Two coupled potential curves

(a) A particle on the line with two internal states has H = −d²/dx² + [[V₁, C], [C, V₂]] (ħ²/2m = 1), with V₁ = 4x² + 2x, V₂ = x² − 6x + 1 and C = 3x. Enclose its lowest energy E₀.
(b) As in (a), with C = 5x.

Bounds are rounded outwards (lower ones down, upper ones up). Gaps and percentages come from the rounded numbers as printed.

(a) Each channel obeys −d²/dx² ≥ W′ − W² with a W of its own. So with Uᵢ = Vᵢ + Wᵢ′ − Wᵢ², H ≥ E if U₁ > E and (U₁ − E)(U₂ − E) ≥ C² everywhere.

Take W₁ = W₂ = 3x/4 − 29/12, and E = −71/8. Then
  U₁ − E = 55x²/16 + 45x/8 + 545/144 = (55/16)(x + 9/11)² + 1175/792
  U₂ − E = 7x²/16 − 19x/8 + 689/144
  (U₁ − E)(U₂ − E) − C² = 385x⁴/256 − 365x³/64 − 4903x²/1152 + 10325x/576 + 375505/20736 = (x − 3)²[(385/256)(x + 85/77)² + 7673/44352] + (1/8)(x + 11/36)² + 481/10368
so E₀ ≥ −71/8 = −8.875.

Upper bound. Put exp(−a(x − bᵢ)²/2) in channel i, with overlap exp(−a(b₁ − b₂)²/4). For a = 1, b₁ = 3 and b₂ = 16/5, the channels' energies are 1/2 + 2 + 42 = 89/2 and 1/2 + 1/2 − 199/25 = −174/25, and their coupling is 93e^(−1/100)/10. So E₀ ≤ 1877/100 − √((2573/100)² + 8649e^(−1/50)/100) < −8.5578.

So −8.8750 ≤ E₀ ≤ −8.5578, a gap of 31% of the height above the lower adiabatic curve's minimum (1.02). Numerically (uncertified) E₀ ≈ −8.56432. On the same scale the lower bound misses it by 30%, and the upper by 0.64%.

(b) Take W₁ = W₂ = 2x/3 − 13/6, and E = −35/3. Then
  U₁ − E = 32x²/9 + 44x/9 + 275/36 = (32/9)(x + 11/16)² + 143/24
  U₂ − E = 5x²/9 − 28x/9 + 311/36
  (U₁ − E)(U₂ − E) − C² = 160x⁴/81 − 676x³/81 − 21x²/4 + 1496x/81 + 85525/1296 = (x − 17/5)²[(160/81)(x + 103/80)² + 2407/1080] + (x − 1309/900)² + 13184/50625
so E₀ ≥ −35/3 > −11.667.

For a = 1, b₁ = 16/5 and b₂ = 17/5, the channels' energies are 1/2 + 2 + 1184/25 = 2493/50 and 1/2 + 1/2 − 196/25 = −171/25, and their coupling is 33e^(−1/100)/2. So E₀ ≤ 2151/100 − √((567/20)² + 1089e^(−1/50)/4) < −11.209.

So −11.667 ≤ E₀ ≤ −11.209, a gap of 44% of the height above the lower adiabatic curve's minimum (1.05). Numerically (uncertified) E₀ ≈ −11.2202. On the same scale the lower bound misses it by 43%, and the upper by 1.1%.